Solvable potentials from below for a Coulomb-plus-linear potential in three dimensions

(a) A particle in three dimensions has H = −∇² + V with V = r/4 − 2/r (ħ²/2m = 1). E₀ < E₁ < … are its levels among radial states. Bound the first levels from below, each by its own solvable potential, and enclose the spacing E₁ − E₀.
(b) As in (a), with V = r/4 − 4/r.

Bounds are rounded outwards (lower ones down, upper ones up). Percentages and bounds on E₁ − E₀ come from the rounded numbers as printed.

(a) Here ∇²ψ = ψ″ + 2ψ′/r, with weight r².

By the min–max principle, V ≥ V₀ + C everywhere puts each level at least C above the matching level of V₀. The best V₀ can differ for each n.

Level n = 0. The Coulomb potential V₀ = −9/(4r) has levels eₙ = −81/(64(n + 1)²). Since
  r(V − V₀ − 1/2) = r²/4 − r/2 + 1/4 = (1/4)(r − 1)² ≥ 0
min–max gives E₀ ≥ −81/64 + 1/2 = −49/64.

Level n = 1. The Coulomb potential V₀ = −3/r has levels eₙ = −9/(4(n + 1)²). Since
  r(V − V₀ − 1) = r²/4 − r + 1 = (1/4)(r − 2)² ≥ 0
min–max gives E₁ ≥ −9/16 + 1 = 7/16.

Level n = 2. The Coulomb potential V₀ = −6/r has levels eₙ = −9/(n + 1)². Since
  r(V − V₀ − 2) = r²/4 − 2r + 4 = (1/4)(r − 4)² ≥ 0
min–max gives E₂ ≥ −1 + 2 = 1.

Upper bounds. The eigenvalues of H on any two-dimensional subspace, its Ritz values, lie above E₀ and E₁ in turn. Take φ = r^(1/3) e^(−r) and the orthogonal χ = (r − 11/6)φ. Matrix elements are taken as (g, Hh) = ∫(g′h′ + Vgh). Averaging over the normalized φ², ⟨rⁿ⁺¹⟩/⟨rⁿ⟩ = (3n + 11)/6, so ⟨1/r²⟩ = 9/10, ⟨1/r⟩ = 3/4, ⟨r⟩ = 11/6, ⟨r²⟩ = 77/18 and ⟨r³⟩ = 1309/108. Then
  (φ, Hφ) = ⟨r/4 + 1 − 8/(3r) + 1/(9r²)⟩ = 11/24 + 1 − 2 + 1/10 = −53/120
  (φ, Hχ) = ⟨r²/4 + 13r/24 − 11/2 + 16/(3r) − 11/(54r²)⟩ = 77/72 + 143/144 − 11/2 + 4 − 11/60 = 91/240
  (χ, Hχ) = ⟨r³/4 + r²/12 − 1079r/144 + 223/12 − 286/(27r) + 121/(324r²)⟩ = 1309/432 + 77/216 − 11869/864 + 223/12 − 143/18 + 121/360 = 899/1440
  ‖χ‖² = ⟨r² − 11r/3 + 121/36⟩ = 77/18 − 121/18 + 121/36 = 11/12
The Ritz values solve (E + 53/120)(E − 899/1320) = 8281/52800, so E₀ ≤ 79/660 − √((247/440)² + 8281/52800) < −0.56 and E₁ ≤ 79/660 + √((247/440)² + 8281/52800) < 0.81.

So −0.77 ≤ E₀ ≤ −0.56 and 0.43 ≤ E₁ ≤ 0.81, which gives 0.99 ≤ E₁ − E₀ ≤ 1.58. Numerically (not certified) the levels are −0.657, 0.770 and 1.542, so the lower bounds −0.77, 0.43 and 1.00 miss by 7.9%, 24% and 38% of the first spacing.

(b) Level n = 0. The Coulomb potential V₀ = −102/(25r) has levels eₙ = −2601/(625(n + 1)²). Since
  r(V − V₀ − 7/25) = r²/4 − 7r/25 + 2/25 = (1/4)(r − 14/25)² + 1/625 ≥ 0
min–max gives E₀ ≥ −2601/625 + 7/25 = −2426/625.

Level n = 1. The Coulomb potential V₀ = −5/r has levels eₙ = −25/(4(n + 1)²). Since
  r(V − V₀ − 1) = r²/4 − r + 1 = (1/4)(r − 2)² ≥ 0
min–max gives E₁ ≥ −25/16 + 1 = −9/16.

Level n = 2. The Coulomb potential V₀ = −6/r has levels eₙ = −9/(n + 1)². Since
  r(V − V₀ − 7/5) = r²/4 − 7r/5 + 2 = (1/4)(r − 14/5)² + 1/25 ≥ 0
min–max gives E₂ ≥ −1 + 7/5 = 2/5.

Upper bounds. Take φ = e^(−7r/6) and the orthogonal χ = (r − 9/7)φ. Averaging over the normalized φ², ⟨rⁿ⁺¹⟩/⟨rⁿ⟩ = 3(n + 3)/7, so ⟨1/r⟩ = 7/6, ⟨r⟩ = 9/7, ⟨r²⟩ = 108/49 and ⟨r³⟩ = 1620/343. Then
  (φ, Hφ) = ⟨r/4 + 49/36 − 4/r⟩ = 9/28 + 49/36 − 14/3 = −188/63
  (φ, Hχ) = ⟨r²/4 + 131r/126 − 83/12 + 36/(7r)⟩ = 27/49 + 131/98 − 83/12 + 6 = 571/588
  (χ, Hχ) = ⟨r³/4 + 181r²/252 − 5539r/588 + 463/28 − 324/(49r)⟩ = 405/343 + 543/343 − 16617/1372 + 463/28 − 54/7 = −361/686
  ‖χ‖² = ⟨r² − 18r/7 + 81/49⟩ = 108/49 − 162/49 + 81/49 = 27/49
The Ritz values solve (E + 188/63)(E + 361/378) = 326041/190512, so E₀ ≤ −1489/756 − √((767/756)² + 326041/190512) < −3.625 and E₁ ≤ −1489/756 + √((767/756)² + 326041/190512) < −0.314.

So −3.882 ≤ E₀ ≤ −3.625 and −0.563 ≤ E₁ ≤ −0.314, which gives 3.062 ≤ E₁ − E₀ ≤ 3.568. Numerically (not certified) the levels are −3.8152, −0.3303 and 0.8087, so the lower bounds −3.882, −0.563 and 0.400 miss by 1.9%, 6.7% and 12% of the first spacing.